Temple's bound with a proved gap for an acyclic C₇H₉ cation in the Hubbard model

The neutral parent is C₇H₉, with the SMILES [CH2]C(C=C)=CC=C. Its seven carbons, numbered in that order, have one π orbital each, and the six bonds are 1–2–3–4, 5–6–7 and 2–5. The Hamiltonian is H = −t Σ hᵢⱼ + U Σ nᵢ↑nᵢ↓, where hᵢⱼ = Σσ (c†ᵢσ cⱼσ + h.c.) hops along a bond. Here t = 1 and U = 1, so energies are in units of t.

With six π electrons and total spin 0, this finite lattice model has 490 multiplets, with energies E₀ ≤ E₁ ≤ …. We bound E₀ from both sides, using only products of the Hamiltonian with vectors.

Bounds are rounded outwards: lower ones (including Temple's ρ) down, and upper ones (the mean energies) up. Differences and percentages come from the printed numbers.

Temple's inequality says that a state with mean energy m and variance σ² gives E₀ ≥ m − σ²/(ρ − m), provided that m < ρ ≤ E₁. It follows from ⟨(H − E₀)(H − ρ)⟩ ≥ 0. A Ritz value for E₁ is an upper bound, so it can't serve as ρ. But the repulsion is positive, so no level Eⱼ falls as U grows, and at U = 0 all are known. The Hückel levels are ±1.9696, ±1.2856, ±0.6840 and 0. Listing their occupations from the lowest up, the free singlets begin:

level | occupations | energy
E₀ | 222 | −7.8784
E₁ | 2211 | −7.1944
E₂ | 2121 | −6.5928
E₃–E₄ | 22101, 2202 | −6.5104
E₅–E₈ | 221001, 21201, 1221, … | −5.9088

The free E₁ gives ρ = −7.195, but at U = 1 the best trial state has m = −6.6951815, which is above it. So start from E₅ ≥ −5.909 and raise U in steps, with the start and the steps planned from the numerical low spectrum up to the final U. Eⱼ ≥ x means that at most j levels lie below x, so finding i of them in a window under x leaves at most j − i below the window, there and at all larger U. Residuals verify each value to 10⁻⁴ (<0.01 s in all, without the planning).

U | known | eigenvalues found below that | conclusion
0.35 | E₅ ≥ −5.909 | −5.9394 | E₄ ≥ −5.940
0.45 | E₄ ≥ −5.940 | −5.9472, −6.02892 | E₂ ≥ −6.030
0.95 | E₂ ≥ −6.030 | −6.0721 | E₁ ≥ −6.073

So ρ = −6.073 is valid at U = 1, whereas such a chain from E₂ or E₃ is estimated to end near −6.63 or −6.57. The trial states are Lanczos vectors grown from the free ground singlet, which has Σ⟨nᵢ↑nᵢ↓⟩ = 3×0.111 + 4×0.250 = 1.333, and so m ≈ −7.8784 + 1×1.333. The tridiagonal matrix begins with −6.55, −1.72, −0.52, 1.19, 1.57 on its diagonal and 0.79, 1.88, 3.03, 3.68 beside it. Lehmann's bound is Temple's for the vector of the same Krylov space that makes it highest. Widths are shares of the 0.150 that m gains in all.

Lanczos steps | m ≥ E₀ | σ² | ρ − m | Temple | width | Lehmann | width
0 | −6.545 | 0.630 | 0.472 | −7.88 | 890% | −7.88 | 890%
1 | −6.672 | 0.0881 | 0.599 | −6.82 | 99% | −6.81 | 92%
2 | −6.688 | 0.0266 | 0.615 | −6.732 | 29% | −6.720 | 21%
3 | −6.6926 | 0.00927 | 0.6196 | −6.708 | 10% | −6.7023 | 6.5%
4 | −6.6942 | 0.00393 | 0.6212 | −6.7006 | 4.3% | −6.6978 | 2.4%
6 | −6.695067 | 0.000578 | 0.622067 | −6.69600 | 0.62% | −6.69559 | 0.35%
8 | −6.695176 | 0.000030 | 0.622176 | −6.695225 | 0.033% | −6.695212 | 0.024%
10 | −6.6951815 | 0.0000018 | 0.6221815 | −6.695185 | 0.0023% | −6.695184 | 0.0017%

Taking E₀ ≈ −6.6951815, after one step the upper bound is off by 0.023 and Temple's by 0.12. The inequality allows the admixed states to sit at ρ, 0.622 above E₀, while their typical excitation energy σ²/(m − E₀) is 0.0881/0.023 ≈ 3.8. The numerical E₁ ≈ −6.021 in place of ρ would narrow Temple's last bracket by a factor of 1.08. Temple's last bound is −6.695185, and Lehmann's best gives −6.695184 ≤ E₀ ≤ −6.6951815. This singlet is nondegenerate, with the next at least 0.6221815 higher.